Slowest relaxation of a stirred mixture of 3 species

N particles react by
2A ⇌ A + B, k = 1 forward, 1 back
2A ⇌ A + C, k = 3 forward, 1 back
2A ⇌ 2B, k = 1 forward, 1 back
2A ⇌ 2C, k = 9 forward, 1 back
A + B ⇌ 2B, k = 1 forward, 1 back
A + C ⇌ B + C, k = 1 forward, 1 back
at rates k·nn′/N, or k·n(n − 1)/N for like reactants. Bound the master equation's least nonzero decay rate Δ, over all compositions, as N → ∞.

All bounds are rounded outwards (lower ones down, upper ones up). The percentage width comes from the printed bounds.

Write dp/dt = −Hp/N. Detailed balance holds at A:B:C = 1:1:3, so H is similar to a sum of positive terms hᵢⱼ, one for each pair of particles. Two particles: H = [[28,−1,−1,−2,0,−2], [−2,2,0,−2,0,0], [−6,0,2,0,−1,0], [−2,−1,0,4,0,0], [0,0,−1,0,1,0], [−18,0,0,0,0,2]] on AA,AB,AC,BB,BC,CC. So a pair term has norm at most 29.732.

Upper bounds. The fractions obey a′ = −24a² + 3b² + bc + 2c², b′ = 3a² + ac − 3b² − bc, c′ = 21a² − ac − 2c². Near an equilibrium, linear observables are eigenfunctions up to an error of order 1/√N, so each nonzero eigenvalue x of the linearized dynamics is at least Δ. Its matrix is minus the Jacobian. For example, by composition A:B:C,
1:1:3 has [[48,−9,−13], [−9,9,0], [−39,0,13]]/5, x(5x² − 70x + 117) = 0, so Δ ≤ (35 − 8√10)/5 ≤ 1.9404.

Lower bounds. H² sums products of pair terms that coincide (≥ 0), share one particle (T) or are disjoint (R ≥ 0). If T + tR ≥ κH for n particles and some fixed t, averaging over the n-subsets of N particles gives T + tR(n − 3)/(N − 3) ≥ κH(N − 2)/(n − 2). For large N the left side is at most H², so Δ ≥ κ/(n − 2). For n = 3, κ is the least generalized eigenvalue away from the zero mode. On the class of connected states on which H acts:
AAA,AAB,AAC,ABB,ABC,ACC,BBB,BBC,BCC,CCC: H = [[84,−2,−2,−2,0,−2,0,0,0,0], [−6,32,0,−4,−1,0,−6,0,−2,0], [−18,0,32,0,−2,−2,0,−2,0,−6], [−6,−4,0,8,0,0,−6,0,0,0], [0,−6,−4,0,5,0,0,−4,0,0], [−54,0,−6,0,0,6,0,0,−2,0], [0,−2,0,−2,0,0,12,0,0,0], [0,0,−2,0,−2,0,0,6,0,0], [0,−18,0,0,0,−2,0,0,4,0], [0,0,−18,0,0,0,0,0,0,6]], T = [[4728,−168,−160,−114,5,−116,24,4,8,12], [−504,258,12,−72,−7,12,−54,2,−12,0], [−1440,36,338,24,−39,8,0,−6,2,−48], [−342,−72,8,66,2,8,−72,0,4,0], [90,−42,−78,12,26,4,0,−22,0,12], [−3132,108,24,72,6,98,0,0,−14,0], [24,−18,0,−24,0,0,102,0,0,0], [36,6,−6,0,−11,0,0,22,0,0], [216,−108,6,36,0,−14,0,0,12,0], [324,0,−144,0,18,0,0,0,0,24]], κ = −0.04556
That proves nothing.

Lower bounds on Δ as n grows. Knabe's version uses only the n-particle gap ε and the pair term's norm, and the other columns are κ/(n − 2):
n | largest matrix | gap ε of H ≥ | Knabe (ε − 29.732)/(n − 2) | t = 0 | t = 1 | t = 100 | seconds
3 | 10 | 1.932 | none | fails (≈ −0.046) | fails (≈ −0.046) | fails (≈ −0.046) | 0.02
4 | 15 | 3.965 | none | 0.584 | 0.904 | 1.902 | 0.03
5 | 21 | 6.686 | none | 0.836 | 1.26 | 1.924 | 0.03
7 | 36 | 11.16 | none | 1.13 | 1.57 | 1.9333 | 0.03
10 | 66 | 17.02 | none | 1.28 | 1.73 | 1.9365 | 0.04
15 | 136 | 26.75 | none | 1.31 | 1.81 | 1.9381 | 0.1
25 | 351 | 46.16 | 0.714 | 1.34 | 1.873 | 1.9391 | 0.7

So 1.9391 ≤ Δ ≤ 1.9404, a width of 0.067% of the upper bound. A worst state (uncertified) at n = 25, t = 100 has mean composition 19:22:59%, against 20:20:60% for the best equilibrium above.